An angle-dependent inverse-square term in two dimensions

(a) In polar coordinates in two dimensions, let K = −∇² − 2/r + V(θ)/r² with V = 2 − (1/4) cos θ + 2 cos 2θ (ħ²/2m = 1). Decide whether K is bounded below, and if so enclose its lowest energy E₀.
(b) As in (a), with V = 2 − cos θ + 2 cos 2θ.
(c) As in (a), with V = 2 − 2 cos θ + 2 cos 2θ.

Bounds are rounded outwards (lower ones down, upper ones up). Gaps and percentages come from the rounded numbers as printed.

(a) Let Λ be the lowest level of the angular operator H = −d²/dθ² + V. The radial problem has Λ/r², so by Hardy's inequality K is bounded below if Λ > 0, and not if Λ < 0. The ground state of H has no node, so work among states even in θ. With c = cos θ ∈ [−1, 1], V = 4c² − c/4.

For real W(θ), integrating ‖ψ′ + Wψ‖² by parts gives H = A†A + U, with A = d/dθ + W and U = V + W′ − W². As A†A ≥ 0, Λ ≥ inf U, and a number lies under U if the difference can be written with no negative term. With W = (bc + a) sin θ, U = b²c⁴ + 2abc³ + (a² − b² + 2b + 4)c² + (−2ab + a − 1/4)c − a² − b, and inf U is largest near a = 0.0779 and b = −1.45. For W = (1/12 − 4c/3) sin θ,
  W′ = −8c²/3 + c/12 + 4/3 and W² = −16c⁴/9 + 2c³/9 + 85c²/48 − 2c/9 + 1/144
  U = 16c⁴/9 − 2c³/9 − 7c²/16 + c/18 + 191/144
  U − 19/15 = 16c⁴/9 − 2c³/9 − 7c²/16 + c/18 + 43/720 = (16/9)(c² − c/16 − 1/8)² + (c/36 + 23/720) ≥ 0
so Λ ≥ 19/15 > 1.2666.

Take ψ = 1 − 3c²/5, so that ψ′ = (6c/5) sin θ. Averaging over the normalized measure, ⟨cⁿ⁺²⟩/⟨cⁿ⟩ = (n + 1)/(n + 2) and odd moments vanish, so ⟨c²⟩ = 1/2, ⟨c⁴⟩ = 3/8 and ⟨c⁶⟩ = 5/16. Then
  norm = ⟨9c⁴/25 − 6c²/5 + 1⟩ = 27/200 − 3/5 + 1 = 107/200
  kinetic = ⟨−36c⁴/25 + 36c²/25⟩ = −27/50 + 18/25 = 9/50
  potential = ⟨36c⁶/25 − 9c⁵/100 − 24c⁴/5 + 3c³/10 + 4c² − c/4⟩ = 9/20 − 9/5 + 2 = 13/20
and Λ ≤ (9/50 + 13/20)/(107/200) = 166/107 < 1.5515.

So K is bounded below. Its Friedrichs extension has E₀ = −4/(1 + 2√Λ)², which increases with Λ: E₀ ≥ −4/(1 + 2√(19/15))² > −0.3785 and E₀ ≤ −4/(1 + 2√(166/107))² < −0.3281.

So −0.3785 ≤ E₀ ≤ −0.3281, a gap of 15% of the binding energy. Numerically (uncertified) E₀ ≈ −0.33037. On the same scale the lower bound misses it by 15%, and the upper by 0.69%.

(b) With c = cos θ ∈ [−1, 1], V = 4c² − c.

With W = (bc + a) sin θ, U = b²c⁴ + 2abc³ + (a² − b² + 2b + 4)c² + (−2ab + a − 1)c − a² − b, and inf U is largest near a = 0.310 and b = −1.43. For W = (3/10 − 7c/5) sin θ,
  W′ = −14c²/5 + 3c/10 + 7/5 and W² = −49c⁴/25 + 21c³/25 + 187c²/100 − 21c/25 + 9/100
  U = 49c⁴/25 − 21c³/25 − 67c²/100 + 7c/50 + 131/100
  U − 61/50 = (49/25)(c² − 3c/14 − 1/5)² + (3/125)(c − 7/12)² + 103/30000 ≥ 0
so Λ ≥ 61/50 = 1.22.

Take ψ = 1 + c/5 − 3c²/5, so that ψ′ = (6c/5 − 1/5) sin θ. Averaging over the normalized measure, ⟨cⁿ⁺²⟩/⟨cⁿ⟩ = (n + 1)/(n + 2) and odd moments vanish, so ⟨c²⟩ = 1/2, ⟨c⁴⟩ = 3/8 and ⟨c⁶⟩ = 5/16. Then
  norm = ⟨9c⁴/25 − 6c³/25 − 29c²/25 + 2c/5 + 1⟩ = 27/200 − 29/50 + 1 = 111/200
  kinetic = ⟨−36c⁴/25 + 12c³/25 + 7c²/5 − 12c/25 + 1/25⟩ = −27/50 + 7/10 + 1/25 = 1/5
  potential = ⟨36c⁶/25 − 33c⁵/25 − 22c⁴/5 + 69c³/25 + 18c²/5 − c⟩ = 9/20 − 33/20 + 9/5 = 3/5
and Λ ≤ (1/5 + 3/5)/(111/200) = 160/111 < 1.4415.

So K is bounded below. Its Friedrichs extension has E₀ = −4/(1 + 2√Λ)², which increases with Λ: E₀ ≥ −4/(1 + 2√(61/50))² = −4/(1 + √122/5)² > −0.3885 and E₀ ≤ −4/(1 + 2√(160/111))² < −0.3457.

So −0.3885 ≤ E₀ ≤ −0.3457, a gap of 12% of the binding energy. Numerically (uncertified) E₀ ≈ −0.34890. On the same scale the lower bound misses it by 11%, and the upper by 0.92%.

(c) With c = cos θ ∈ [−1, 1], V = 4c² − 2c.

With W = (bc + a) sin θ, U = b²c⁴ + 2abc³ + (a² − b² + 2b + 4)c² + (−2ab + a − 2)c − a² − b, and inf U is largest near a = 0.610 and b = −1.38. For W = (3/5 − 7c/5) sin θ,
  W′ = −14c²/5 + 3c/5 + 7/5 and W² = −49c⁴/25 + 42c³/25 + 8c²/5 − 42c/25 + 9/25
  U = 49c⁴/25 − 42c³/25 − 2c²/5 + 7c/25 + 26/25
  U − 23/25 = 49c⁴/25 − 42c³/25 − 2c²/5 + 7c/25 + 3/25 = (49/25)(c² − 3c/7 − 1/5)² + (3/125)(c − 7/6)² + 67/7500 ≥ 0
so Λ ≥ 23/25 = 0.92.

Take ψ = 1 + c/2 − c²/2, so that ψ′ = (c − 1/2) sin θ. Averaging over the normalized measure, ⟨cⁿ⁺²⟩/⟨cⁿ⟩ = (n + 1)/(n + 2) and odd moments vanish, so ⟨c²⟩ = 1/2, ⟨c⁴⟩ = 3/8 and ⟨c⁶⟩ = 5/16. Then
  norm = ⟨c⁴/4 − c³/2 − 3c²/4 + c + 1⟩ = 3/32 − 3/8 + 1 = 23/32
  kinetic = ⟨−c⁴ + c³ + 3c²/4 − c + 1/4⟩ = −3/8 + 3/8 + 1/4 = 1/4
  potential = ⟨c⁶ − 5c⁵/2 − 2c⁴ + 11c³/2 + 2c² − 2c⟩ = 5/16 − 3/4 + 1 = 9/16
and Λ ≤ (1/4 + 9/16)/(23/32) = 26/23 < 1.131.

So K is bounded below. Its Friedrichs extension has E₀ = −4/(1 + 2√Λ)², which increases with Λ: E₀ ≥ −4/(1 + 2√(23/25))² = −4/(1 + 2√23/5)² > −0.470 and E₀ ≤ −4/(1 + 2√(26/23))² < −0.409.

So −0.470 ≤ E₀ ≤ −0.409, a gap of 14% of the binding energy. Numerically (uncertified) E₀ ≈ −0.4211. On the same scale the lower bound misses it by 12%, and the upper by 2.9%.